Pairing of 6 active electrons in shells of a cubic grain: quasi-spin bounds

Above two frozen levels, the model keeps three levels at ε = 0, 2, 3 (in model units), with room for Ω = 3, 3, 1 time-reversed pairs. All 6 electrons are paired (seniority 0). With p_j pairs in level j, and S₊ = Σ S_j₊ creating a pair in any state,
H = 4 p₂ + 6 p₃ − G S₊S₋, G = 0.4.
Bound the lowest energy E in this sector.

Bounds are rounded outwards (lower ones down, upper ones up), and the terms that go into them to the safe side. Gaps come from the printed numbers, unless stated otherwise.

The levels are quasi-spins 3/2, 3/2, 1/2, with S_j₊S_j₋ = p_j(Ω_j − p_j + 1). The Fermi sea p = (3, 0, 0) gives E ≤ 0 − 0.4·(3·1) = −1.2. The total quasi-spin is ≤ 7/2, so its Casimir gives S₊S₋ ≤ 3·5 = 15 and E ≥ 0 − 0.4·15 = −6. The state φ that attains 15 fills each level to 3/7, and has energy (3/7)·18 − 6 ≤ 1.715.

Schur complement. The state φ draws 3 of 7 places without replacement, so its energy variance is (3·4/6)·[84/7 − (18/7)²] ≤ 10.7756. Orthogonal to φ the quasi-spin is ≤ 5/2, so S₊S₋ ≤ 2·4 and H ≥ 0 − 0.4·8 = −3.2. With φ's energy rounded down, the lower root of (1.7142 − E)(−3.2 − E) = 10.7756 gives E ≥ −4.844.

Pair vibrations (RPA). Close the lowest level, with three pairs and energy 0. Let b = S_j₋/√Ω_j above and S_j₊/√Ω_j below. Then b†b is at most the number of excitations and [b, b†] ≤ 1, so Bogoliubov's sum of squares for true bosons, if stable, still bounds H from below. Give the bosons the coupling 0.29, and bound the other 0.11 of G by the Casimir. The modes solve
3/z + 3/(4 − z) + 1/(6 − z) = 1/0.29.
At z = 1.469 the left side is at most 2.04221 + 1.18531 + 0.22071 < 1/0.29, so this chemical potential is stable, and the root below that is ≤ 1.469. Its shift from the closed level gives the zero-point energy, so E ≥ 0 − (1.469 − 0) − 0.11·15 ≥ −3.119.

Cauchy–Schwarz. With weights w = 0.559, 0.365, 0.076 of sum 1, S₊S₋ ≤ Σ S_j₊S_j₋/w_j, so H ≥ Σ f_j(p_j) with convex f_j:
f₁ = −(0.4/0.559) p(4 − p), increments −2.147, −0.716, 0.716
f₂ = 4 p − (0.4/0.365) p(4 − p), increments 0.712, 2.904, 5.096
f₃ = 6 p − (0.4/0.076) p(2 − p), increments 0.737
The 3 smallest increments end at 0.712 (next: 0.716) and give p = (2, 1, 0), so E ≥ −2.8623 + 0.7123 + 0 ≥ −2.150.

Two-level pieces. Write H as a sum of two pieces, each with one step of the spectrum and a share of G, so that E is at least the sum of their minima. With q pairs above level k, a piece is tridiagonal in q, for two quasi-spins that Perron–Frobenius makes maximal.
k | piece | quasi-spins | q | lowest ≥
1 | 4 q − 0.3996 S₊S₋ | 3/2, 2 | 0 to 3 | −2.0542
2 | 2 q − 0.0004 S₊S₋ | 3, 1/2 | 0 to 1 | −0.0049
Piece 1 has diagonal (−1.1988, 0.8032, 4.4036, 9.6024) and off-diagonal −0.3996·(√12, √24, √18). Shifted by 2.0542, its pivots are 0.855, 0.617, 0.250, 0.15 > 0.
Piece 2 has diagonal (−0.0048, 1.9956) and off-diagonal −0.0004·(√12). Shifted by 0.0049, its pivots are 0.000100, 2.0 > 0.
Summing both, E ≥ −2.060.

The projected BCS state (S₁₊ + 0.18 S₂₊ + 0.12 S₃₊)³|0⟩/3! has a squared norm of about 1.35, the t³ coefficient of (1 + t)³ (1 + 0.0324 t)³ (1 + 0.0144 t). It has ⟨p⟩ ≈ 2.73, 0.234, 0.0352 and, from unrounded values, Σ 2ε_j⟨p_j⟩ ≤ 1.14512 and ⟨S₊S₋⟩ ≥ 7.70401, so E ≤ 1.14512 − 0.4·7.70401 ≤ −1.9364. Barta's least and greatest local energies Hψ/ψ for a converged ψ > 0 (7 components, 10 ms) give −1.9501 ≤ E ≤ −1.9500, with ⟨p⟩ ≈ 2.74, 0.229, 0.0352. That upper bound is a gain of 0.75 on the sea, of which this projected state misses 1.8%.

The column G = 0.4 gives the gap from each lower bound above to −1.9500, as a share of that gain. The other two use their own gains, and retuned, unrounded bounds.
method | G = 0.1 | G = 0.4 | G = 1.6 | time
Casimir | 3763% | 540% | 54% | <1 ms
Schur | 5684% | 386% | 8.2% | <1 ms
bosons | 6.7% | 156% | 31% | 40 ms
Cauchy–Schwarz | 0.33% | 27% | 44% | 30 ms
two-level pieces | 11% | 15% | 2.2% | 10 ms